Is the CCSD density matrix that of any state? The H₆²⁺ ladder at 1.3 Å, (4e, 6o)

The 6 protons form a 2 × 3 square grid, numbered row by row, with the spacing 1.3 Å. H is the Coulomb Hamiltonian of 4 electrons in the 6 natural orbitals of a ¹Ag CASSCF/cc-pVDZ solution. This finite model is defined by its integrals in double precision, and its lower bounds say nothing about the continuum.

Orbitals (D2h labels; main atomic weights):
1 (ag): σ; H2/H5 1s 58%, H1/H3/H4/H6 1s 39%
2 (b₂u): σ
3 (b₁u): mixed; H1/H3/H4/H6 1s 56%, H2/H5 1s 42%
4 (b₃g): σ*
5 (ag): mixed; H1/H3/H4/H6 1s 56%, H2/H5 1s 40%
6 (b₁u): σ*; H2/H5 1s 56%, H1/H3/H4/H6 1s 43%

The determinant Φ with occupations |220000⟩ lies at −2.0656 hartree. E is H's lowest singlet eigenvalue, in millihartree (mEh) from there, and −E will be called the correlation energy. Which positivity conditions do the CCSD moments break, and does that take the CCSD energy below E?

Energy bounds are rounded outwards (lower ones down, upper ones up), and the Hartree–Fock, MP2, CCSD and CCSD(T) energies towards E. The bounds' gaps, and the percentages that follow, come from the printed numbers.

⟨H⟩ is linear in the one- and two-electron density matrices (the moments), so its minimum under conditions that every state obeys is a lower bound, here certified in interval arithmetic. The minimizing moments are called the optimum. With annihilators a, occupations n = a†a and their total N, ⟨B†B⟩ ≥ 0 for any linear combination B of monomials aa (D), a†a† (Q) or a†a (G). For aaa (T1) or a†aa (T2), the three-electron terms cancel in ⟨B†B + BB†⟩ ≥ 0. The moments are spin-invariant, and obey the sum rules ⟨X(N − 4)⟩ = ⟨XS_z⟩ = 0 for X = 1 or a†a.

Full CI (33 ¹Ag functions) gives a state Ψ with the leading weights |220000⟩ 0.888, |111100⟩ 0.032, |200020⟩ 0.022, |202000⟩ 0.018, |022000⟩ 0.015, |200200⟩ 0.010. Ψ proves E ≤ −96.723 and is numerically exact, so a lower bound's gap to that is its own slack. MP2, CCSD (iterated from the CISD amplitudes) and CCSD(T) are floating-point values for the same H, on the restricted Hartree–Fock solution that Φ relaxes to. Its HOMO–LUMO gap is 0.43 hartree. In mEh from Φ, it lies at −0.325, MP2 at −62.148, CCSD at −95.124 and CCSD(T) at −96.284.

The CCSD moments are symmetrized matrix elements between its left (Λ) and right states. They obey the sum rules and give its energy, but since the two states differ, squares need not be positive. Like the optima, they are uncertified. In this selection, n with no arrow counts both spins, and S is an orbital's spin.
rounded mean of | Ψ | CCSD | DQG+T1+T2 | DQG
n₁ | 1.915 | 1.919 | 1.914 | 1.899
n₂ | 1.855 | 1.861 | 1.854 | 1.826
n₃ | 0.109 | 0.109 | 0.110 | 0.124
n₄ | 0.059 | 0.058 | 0.060 | 0.064
n₅ | 0.050 | 0.045 | 0.051 | 0.072
n₆ | 0.011 | 0.009 | 0.011 | 0.015
a†₅↑a†₅↓a₂↓a₂↑ | −0.143 | −0.136 | −0.143 | −0.157
a†₃↑a†₃↓a₂↓a₂↑ | −0.129 | −0.133 | −0.129 | −0.122
a†₃↑a†₃↓a₁↓a₁↑ | −0.122 | −0.122 | −0.122 | −0.129
S₁·S₂ | −0.024 | −0.024 | −0.024 | −0.020
S₃·S₄ | −0.024 | −0.024 | −0.023 | −0.025

An eigenvalue is the least value of a condition's mean square over B with coefficients of norm 1. For the CCSD moments:
condition | eigenvalue | its operator B
D | −0.00030 | 0.88 a₄↓a₄↑ + 0.35 a₅↓a₅↑ + 0.21 a₆↓a₆↑ − 0.20 a₃↓a₃↑ + 0.12 a₂↓a₂↑ + …
Q | above −10⁻⁵ | –
G | −0.00022 | 0.98 a†₁↑a₄↓ − 0.14 a†₂↑a₆↓ + 0.10 a†₃↑a₂↓ + …
T1 | −0.00013 | 0.87 a₆↑a₁↓a₁↑ + 0.31 a₄↑a₂↓a₁↑ − 0.28 a₄↓a₂↑a₁↑ − 0.22 a₆↑a₂↓a₂↑ + …
T2 | −0.00052 | 0.46 n₄↓a₂↑ + 0.46 n₄↑a₂↑ + 0.32 a†₄↓a₆↓a₁↑ + 0.26 n₅↓a₂↑ + 0.26 n₅↑a₂↑ + …

CCSD violates D, for example on orbitals 1, 2 [σ] and 4 [σ*]. Take B₁ = a₁↓a₁↑, B₂ = a₂↓a₂↑ and B₃ = a₄↓a₄↑.
rounded mean of | Ψ | CCSD
B₁†B₁ = n₁↑n₁↓ | 0.94088 | 0.94272
B₂†B₂ = n₂↑n₂↓ | 0.91115 | 0.91370
B₃†B₃ = n₄↑n₄↓ | 0.01316 | 0.01255
B₁†B₂ = a†₁↑a†₁↓a₂↓a₂↑ | 0.02372 | 0.02579
B₁†B₃ = a†₁↑a†₁↓a₄↓a₄↑ | −0.04328 | −0.04511
B₂†B₃ = a†₂↑a†₂↓a₄↓a₄↑ | −0.09927 | −0.09977
For B = B₁ + 2B₂ + 19B₃, the last column gives ⟨B†B⟩ = 0.94272 + 4×0.91370 + 361×0.01255 + 4×0.02579 − 38×0.04511 − 76×0.09977 = −0.06547, against 0.24196 in Ψ.

CCSD violates G, for example on orbitals 1, 2 [σ], 3 [mixed] and 4 [σ*]. Take B₁ = a†₄↑a₁↓, B₂ = a†₃↑a₂↓ and B₃ = a†₁↑a₄↓.
rounded mean of | Ψ | CCSD
B₁†B₁ = n₁↓(1−n₄↑) = n₁↓ − n₁↓n₄↑ | 0.94049 | 0.94148
B₂†B₂ = n₂↓(1−n₃↑) = n₂↓ − n₂↓n₃↑ | 0.90453 | 0.90621
B₃†B₃ = (1−n₁↑)n₄↓ = n₄↓ − n₁↑n₄↓ | 0.01250 | 0.01132
B₁†B₂ = a†₁↓a₄↑a†₃↑a₂↓ = −a†₁↓a†₃↑a₄↑a₂↓ | −0.01672 | −0.01790
B₁†B₃ = a†₁↓a₄↑a†₁↑a₄↓ = −a†₁↑a†₁↓a₄↓a₄↑ | 0.04328 | 0.04511
B₂†B₃ = a†₂↓a₃↑a†₁↑a₄↓ = −a†₁↑a†₂↓a₄↓a₃↑ | −0.09451 | −0.09297
For B = B₁ − 2B₂ − 19B₃, the last column gives ⟨B†B⟩ = 0.94148 + 4×0.90621 + 361×0.01132 + 4×0.01790 − 38×0.04511 − 76×0.09297 = −0.05546, against 0.31059 in Ψ.

CCSD violates T1, for example on orbitals 1, 2 [σ], 3 [mixed] and 4, 6 [σ*]. Take B₁ = a₆↑a₄↑a₃↑ and B₂ = a₆↑a₂↑a₁↑ (braces are anticommutators).
rounded mean of | Ψ | CCSD
{B₁†, B₁} = n₃↑n₄↑n₆↑ + (1−n₃↑)(1−n₄↑)(1−n₆↑) = 1 − n₃↑ − n₄↑ − n₆↑ + n₃↑n₄↑ + n₃↑n₆↑ + n₄↑n₆↑ | 0.912426 | 0.912271
{B₂†, B₂} = n₁↑n₂↑n₆↑ + (1−n₁↑)(1−n₂↑)(1−n₆↑) | 0.002782 | 0.000211
{B₁†, B₂} = [n₆↑ + (1−n₆↑)]a†₃↑a†₄↑a₂↑a₁↑ = a†₃↑a†₄↑a₂↑a₁↑ | 0.015142 | 0.014037
In the last column the cross term's size exceeds the Cauchy–Schwarz limit √(0.912271×0.000211) = 0.013874. For B = B₁ − 60B₂, ⟨B†B + BB†⟩ = 0.912271 + 3600×0.000211 − 120×0.014037 = −0.012569, against 9.110586 in Ψ.

CCSD violates T2, for example on orbitals 1 [σ] and 5 [mixed]. For B = a†₅↓a₅↑a₁↓, {B†, B} = n₁↓n₅↑(1−n₅↓) + (1−n₁↓)(1−n₅↑)n₅↓ = n₅↓ + n₁↓n₅↑ − n₁↓n₅↓ − n₅↑n₅↓ has the mean 0.000805 in Ψ, but −0.000009 in CCSD.

The lower bounds L are:
conditions | L | gap over −E | seconds
DQ | −186.348 | 93% | 0.02
DQG | −106.667 | 10% | 0.04
DQG+T1 | −100.559 | 4.0% | 0.05
DQG+T1+T2 | −97.033 | 0.32% | 0.2
Each comes with an identity ⟨H⟩ − L = a sum of squares, which holds for any moments that obey the sum rules. Split by condition, the certificates found give, in mEh:
certificate | moments | D | Q | G | T1 | T2 | rounding | ⟨H⟩ − L
DQ | Ψ | 65.822 | 23.801 | – | – | – | 0.002 | 89.625
DQ | CCSD | 66.960 | 24.265 | – | – | – | −0.001 | 91.224
DQG | Ψ | 3.237 | 1.419 | 5.287 | – | – | 0.001 | 9.944
DQG | CCSD | 3.933 | 1.571 | 6.039 | – | – | 0.000 | 11.543
DQG+T1 | Ψ | 1.016 | 0.000 | 1.532 | 1.287 | – | 0.001 | 3.836
DQG+T1 | CCSD | 1.724 | 0.000 | 1.846 | 1.865 | – | 0.000 | 5.435
DQG+T1+T2 | Ψ | 0.019 | 0.000 | 0.004 | 0.021 | 0.264 | 0.002 | 0.310
DQG+T1+T2 | CCSD | 0.408 | 0.000 | 0.012 | 0.106 | 1.383 | 0.000 | 1.909

CCSD is at least 1.599 mEh above E (about 1.7% of −E), although no state has its moments. CCSD(T) is at least 0.439 mEh above E (about 0.45% of −E). MP2 is at least 34.575 mEh above E (about 36% of −E).